9 repelling beads joined by 8 springs into a tree

Classical beads a to i move in three dimensions. Each of the springs ab, bc, cd, de, di, ef, eg, eh has the energy r²/2, and each of the 36 pairs of beads adds 1/r², r being their distance. Springs can cross. Enclose the lowest energy E₀.

Bounds are rounded outwards (lower ones down, upper ones up), the best c down, and energies in other dimensions up. Unless stated otherwise, gaps come from the printed bounds.

For any w > 0, 1/r² ≥ m(w) − wr²/2 with m = √(2w), and equality at w = 2/r⁴. Giving each pair a weight w leaves Σ m(w) plus a quadratic form in the positions, with the matrix Ω = L − L(w), where L is the springs' graph Laplacian and L(w) that of the weights. So Ω ⪰ 0 proves E₀ ≥ Σ m(w).

Equal weights. The degrees are 1, 2, 2, 3, 4, 1, 1, 1, 1, and det(λ − L) = λ(λ − 1)²(λ⁶ − 14λ⁵ + 72λ⁴ − 168λ³ + 177λ² − 74λ + 9). Its lowest nonzero root, 0.20223, must cover the eigenvalue 9w of L(w), so w = 0.02247 and E₀ ≥ 7.63.

Paths. There are 8, 11, 9, 5, 3 pairs at graph distances D = 1, 2, 3, 4, 5. Try w = c/D⁴. By Cauchy–Schwarz a pair's r² is at most D times the sum of r² along a shortest path, so it loads each spring there by c/D³, shared equally among such paths. The loads, divided by c, are
de: 1 + 5/8 + 7/27 + 4/64 + 3/125 = 1.9708
cd: 1 + 3/8 + 6/27 + 5/64 + 3/125 = 1.6993
ef eg eh: 1 + 3/8 + 2/27 + 1/64 + 1/125 = 1.4727
bc: 1 + 2/8 + 3/27 + 5/64 + 3/125 = 1.4632
di: 1 + 2/8 + 4/27 + 1/64 = 1.4138
ab: 1 + 1/8 + 1/27 + 2/64 + 3/125 = 1.2173
Loads up to 1 keep Ω ⪰ 0, so c ≈ 0.5074. The unrounded c gives m ≈ 1.0074, 0.2518, 0.1119, 0.0630, 0.0403 and E₀ ≥ 12.27. Testing Ω directly allows c = 0.6324, for 13.70.

Free weights. E is convex in the Gram matrix of the beads, so its minimum in 8 dimensions is easy to find, and its unrounded distances give the best w, here rounded down.
pairs | D | r | w | m | r in 3D
ab | 1 | 1.246 | 0.828 | 1.28686 | 1.25
bc | 1 | 1.319 | 0.661 | 1.14978 | 1.32
cd | 1 | 1.409 | 0.507 | 1.00698 | 1.41
de | 1 | 1.528 | 0.367 | 0.85674 | 1.53
di | 1 | 1.317 | 0.664 | 1.15239 | 1.32
ef eg eh | 1 | 1.352 | 0.599 | 1.09453 | 1.35
ac | 2 | 2.565 | 0.0461 | 0.30364 | 2.57
bd | 2 | 2.727 | 0.0361 | 0.26870 | 2.73
ce | 2 | 2.728 | 0.0361 | 0.26870 | 2.75
ci | 2 | 2.176 | 0.0891 | 0.42214 | 2.15
df dg dh | 2 | 2.444 | 0.056 | 0.33466 | 2.45–2.48
ei | 2 | 2.435 | 0.0568 | 0.33705 | 2.45
fg fh gh | 2 | 2.103 | 0.102 | 0.45166 | 2.08–2.12
ad | 3 | 3.972 | 0.00803 | 0.12673 | 3.97
be | 3 | 3.996 | 0.00784 | 0.12522 | 4.02
bi | 3 | 3.310 | 0.0166 | 0.18221 | 3.27
cf cg ch | 3 | 3.509 | 0.0131 | 0.16186 | 3.23–3.68
fi gi hi | 3 | 3.205 | 0.0189 | 0.19442 | 3.00–3.65
ae | 4 | 5.220 | 0.00269 | 0.07335 | 5.25
ai | 4 | 4.471 | 0.005 | 0.10000 | 4.42
bf bg bh | 4 | 4.695 | 0.00411 | 0.09066 | 4.29–4.94
af ag ah | 5 | 5.872 | 0.00168 | 0.05797 | 5.41–6.15
Ω has the diagonal 0.105, 0.438, 0.621, 1.25, 1.733, 0.103, 0.103, 0.103, 0.112, and exact elimination finds only the positive pivots 0.105, 0.157, 0.158, 0.150, 0.102, 0.0009, 0.0007, 0.0004. So E₀ ≥ 14.817. Weights of 14 digits (<0.01 s) give 14.826, and with the best of 150 descents in 3D,
14.826 ≤ E₀ ≤ 14.846.

Relative to the upper bound, the gap is 49% with equal weights, 17% with paths, 7.7% with the best c and 0.13% with free weights. The relaxed optimum spans 4 dimensions (numerically), with Σx² = 36.1, 4.47, 2.21, 2.21 along its principal axes. The trial has Σx² = 37.0, 6.13, 2.25. Of the gap, from unrounded values, 0.8% is the quadratic form Ω, and the tangents lose 99.2%, led by the rows of fi (55.0%), cf (20.1%) and bf (12.8%). The best energies found in 1D (19.003) and in 2D (15.051) obey the same bound.